An electron in a hexagonal nanocrystal with 19 facets

In nm, the crystal is cut out by z ≥ −3, x ≤ 3, x + z ≤ 5 and 2x + z ≤ 6, with their images under rotations by 60° about z. Bound the lowest eigenvalue λ of the continuum −∇² with hard walls, and the confinement energy 38.1λ/m meV for an effective mass of m = 0.2 electron masses.

Bounds are rounded outwards (lower ones down, upper ones up). Gaps, percentages and energies in meV come from the printed bounds.

facet | copies | corners | area | distance from (0, 0, 0) | copies×area/distance
z = −3 | 1 | (−3, −√3, −3), (0, −2√3, −3), (3, −√3, −3), (3, √3, −3), (0, 2√3, −3), (−3, √3, −3) | 18√3 | 3 | 6√3
x = 3 | 6 | (3, −√3, −3), (3, √3, −3), (3, √3, 0), (3, −√3, 0) | 6√3 | 3 | 12√3
x + z = 5 | 6 | (1, −√3/3, 4), (1, √3/3, 4), (0, 0, 5) | √6/3 | 5√2/2 | 4√3/5
2x + z = 6 | 6 | (3, −√3, 0), (3, √3, 0), (1, √3/3, 4), (1, −√3/3, 4) | 8√15/3 | 6√5/5 | 40√3/3

The volume is 18√3 + 36√3 + 10√3/3 + 32√3 = 268√3/3, and a ball of that volume has a lower level (Faber–Krahn), so λ ≥ 0.8898. A trial state that is constant on scaled copies of the surface gives λ ≤ π²Σ(area/distance)/(3×volume) ≈ π²×55.657/(3×154.73), at most 1.184.

The section at height z has the area S = 18√3 for −3 ≤ z ≤ 0, 18√3 − 6√3 z + √3 z²/2 for 0 ≤ z ≤ 4 and 50√3 − 20√3 z + 2√3 z² for 4 ≤ z ≤ 5. By Faber–Krahn in the plane it costs at least V = (2.4048255…)²π/S, so the lowest level of −f″ + Vf is a lower bound. With each slab's least V, integrate −f″ + Vf = 0.912f downwards from f(5) = 0:

down to z | largest S | V ≥ | −f′/f
4.5 | 0.8660 | 20.9 | 4.57
4 | 3.464 | 5.24 | 2.28
3.5 | 5.413 | 3.35 | 1.69
3 | 7.794 | 2.33 | 1.32
2.5 | 10.61 | 1.71 | 1.05
2 | 13.86 | 1.31 | 0.823
1.5 | 17.54 | 1.03 | 0.626
1 | 21.65 | 0.839 | 0.448
0.5 | 26.20 | 0.693 | 0.274
0 | 31.18 | 0.582 | 0.092
−0.5 | 31.18 | 0.582 | −0.075
−1 | 31.18 | 0.582 | −0.254
−1.5 | 31.18 | 0.582 | −0.487
−2 | 31.18 | 0.582 | −0.877
−2.5 | 31.18 | 0.582 | −1.91
−3 | 31.18 | 0.582 | −106

With no node, λ ≥ 0.912. Among states even under x → −x and y → −y, Liu's Crouzeix–Raviart bound (10845 faces) puts the first two levels above 0.911 and 1.63. Given the second, Lehmann–Goerisch turns each Ritz upper bound into a lower one, here with polynomials on 66 tetrahedra:

degree | functions | lower | upper | gap/upper | time
2 | 85 | 0.942 | 1.018 | 7.5% | 20 ms
3 | 288 | 0.9850 | 0.9877 | 0.27% | 40 ms
4 | 686 | 0.98636 | 0.98683 | 0.048% | 90 ms
6 | 2331 | 0.986621 | 0.986696 | 0.0076% | 0.5 s

With 0.986621 ≤ λ ≤ 0.986696, the energy is 187.951 to 187.966 meV, of which Faber–Krahn proves 90% and the slices 92%. The lowest level that is odd under x → −x lies in [1.9963, 1.9992], by the same method, so it is 192.32 to 192.90 meV higher.